Rydberg blockade on a 17-site patch of the kagome lattice, at detuning Δ = 3

17 atoms sit on a triangular grid of spacing 1 (dots are empty):
 .   .   1   .   .
   .   2   .   .
 3   4   .   .   .
   5   .   6   .
 7   8   9  10  11
   .  12   .  13
 .   .   .  14  15
   .   .  16   .
 .   .  17   .   .
A radius of 1.9 blockades 36 pairs. No such pair may be doubly excited. In units of half the Rabi frequency, H = −Σ σˣᵢ − Δk on the allowed configurations, where k counts excited atoms and Δ = 3. Bound the lowest energy E₀.

Bounds, including those on Hψ/ψ, ⟨k⟩ and the cliques' levels, are rounded outwards (lower ones down, upper ones up). Widths come from the printed bounds.

Keeping the blockade only inside the cliques {1,2}, {3,5,7}, {4,6}, {8,9,12}, {10,11,13}, {14,15,16}, {17} enlarges the space, which can only lower the energy. Each clique is then a superatom whose drive grows as √size, with lowest level −(3 + √(9 + 4×3))/2 > −3.792, −(3 + √(9 + 4×2))/2 > −3.562 and −(3 + √(9 + 4×1))/2 > −3.303, so E₀ ≥ −4×3.792 − 2×3.562 − 3.303 = −25.595.

Off-diagonal elements are ≤ 0, so E₀ ≥ min Hψ/ψ for any ψ > 0 (Barta). The N(k) configurations with k excitations leave at most F(k) atoms free to be excited. Take ψ = 1.42ᵏ. Then Hψ/ψ (last column) is lowest for an excited set that leaves the most free:
k | N | such a set | its free atoms | F | −k/1.42 − 3k − 1.42F ≥
0 | 1 | {} | {1…17} | 17 | −24.14
1 | 17 | {1} | {3…17} | 15 | −25.01
2 | 100 | {1,17} | {3…15} | 13 | −25.87
3 | 255 | {1,3,17} | {6,8…15} | 9 | −23.9
4 | 292 | {1,4,7,17} | {9,10,11,13,14,15} | 6 | −23.34
5 | 139 | {1,4,7,9,11} | {14,16,17} | 3 | −22.79
6 | 23 | {1,4,7,9,11,14} | {17} | 1 | −23.65
7 | 1 | {1,4,7,9,11,14,17} | {} | 0 | −25.93
So this ψ gives E₀ ≥ −25.93. From above, ψ = 8.5ᵏ weights the rows by N×72.25ᵏ, mostly k = 5 (1.98%), k = 6 (23.66%) and k = 7 (74.31%). The unrounded weights give ⟨k⟩ ≥ 6.722, so E₀ ≤ −(3 + 2/8.5)⟨k⟩ ≤ −21.74.

Now let ψ be any function of k. Barta gives E₀ ≥ −23.81 if every ratio r(k) = ψ(k+1)/ψ(k) has F(k)r(k) ≤ 23.81 − 3k − k/r(k−1). Rounding each down:
  r(0) = 23.81/17 → 1.4
  r(1) = (23.81 − 3 − 1/1.4)/15 → 1.339
  r(2) = (23.81 − 6 − 2/1.339)/13 → 1.255
  r(3) = (23.81 − 9 − 3/1.255)/9 → 1.379
  r(4) = (23.81 − 12 − 4/1.379)/6 → 1.484
  r(5) = (23.81 − 15 − 5/1.484)/3 → 1.813
  r(6) = (23.81 − 18 − 6/1.813)/1 → 2.5
and finally 23.81 − 21 − 7/2.5 ≈ 0.010 ≥ 0. This is a tridiagonal eigenproblem with squared off-diagonals (k+1)F(k) = 17, 30, 39, 36, 30, 18, 7. Rayleigh's upper bound replaces F(k) by its mean (k+1)N(k+1)/N(k), giving 17, 2²×100/17 ≈ 23.5, 3²×255/100 ≈ 23.0, 4²×292/255 ≈ 18.3, 5²×139/292 ≈ 11.9, 6²×23/139 ≈ 5.96, 7²×1/23 ≈ 2.13.

Or each excited atom brings its own factor:
atoms | neighbours | factor | true occupation ≈
1, 17 | 1: {2} | 2.41 | 0.91
2, 16 | 2: {1,3,4} | 1.01 | 0.001
3, 15 | 3: {2,4,5,7} | 0.75 | 0.001
7, 11 | 7: {3,5,8,12} | 2.12 | 0.91
4, 14 | 4: {2,3,5,6,8} | 2.12 | 0.91
5, 13 | 5: {3,4,7,8,9} | 0.95 | <0.0001
6, 12 | 6: {4,8,9,10,11} | 0.95 | <0.0001
8, 10 | 8: {4,5,6,7,9,12} | 0.75 | <0.0001
9 | 9: {5,6,8,10,12,13} | 2.12 | 0.92
Of the 828 configurations, none is worse than the first of these three:
  none excited, all free: −2×2.41 − 2×1.01 − 4×0.75 − 5×2.12 − 4×0.95 ≥ −24.240
  {1} excited, {3…17} free: −3 − 1/2.41 − 4×0.75 − 5×2.12 − 4×0.95 − 1.01 − 2.41 ≥ −24.235
  {1,17} excited, {3…15} free: −6 − 2/2.41 − 4×0.75 − 5×2.12 − 4×0.95 ≥ −24.230
So E₀ ≥ −24.240, against −25.93 with one factor.

Barta's and Rayleigh's bounds, each optimized separately, with parameters counted after symmetry and widths relative to the 2.12831 that driving provably gains below −21:
  ψ(k), from the two tridiagonal eigenvalues (7 parameters): [−23.8057, −21.7952], 94%
  a factor per excited atom (9 parameters): [−24.1940, −23.1279], 50%
  × a function of k (15 parameters): [−23.3084, −23.1280], 8.5%
  × a factor per free atom (23 parameters, 0.2 s): [−23.1343, −23.1283], 0.28%
  × pair factors at distance 2 in the blockade graph (44 parameters, 0.8 s): [−23.12892, −23.12831], 0.029%
  eigenvector (all 828 configurations): [−23.12832, −23.12831]

Eigenvectors also give E₀ ≥ −21.5388 at Δ = 2.75 and −24.7378 at 3.25. By concavity in Δ, the ground state's ⟨k⟩ lies between 4(23.12831 − 21.5388) = 6.35804 and 4(24.7378 − 23.12831) = 6.43796. So a measurement finds the one maximum independent set with probability ≥ ⟨k⟩ − 6 ≥ 0.35804 (numerically 0.54).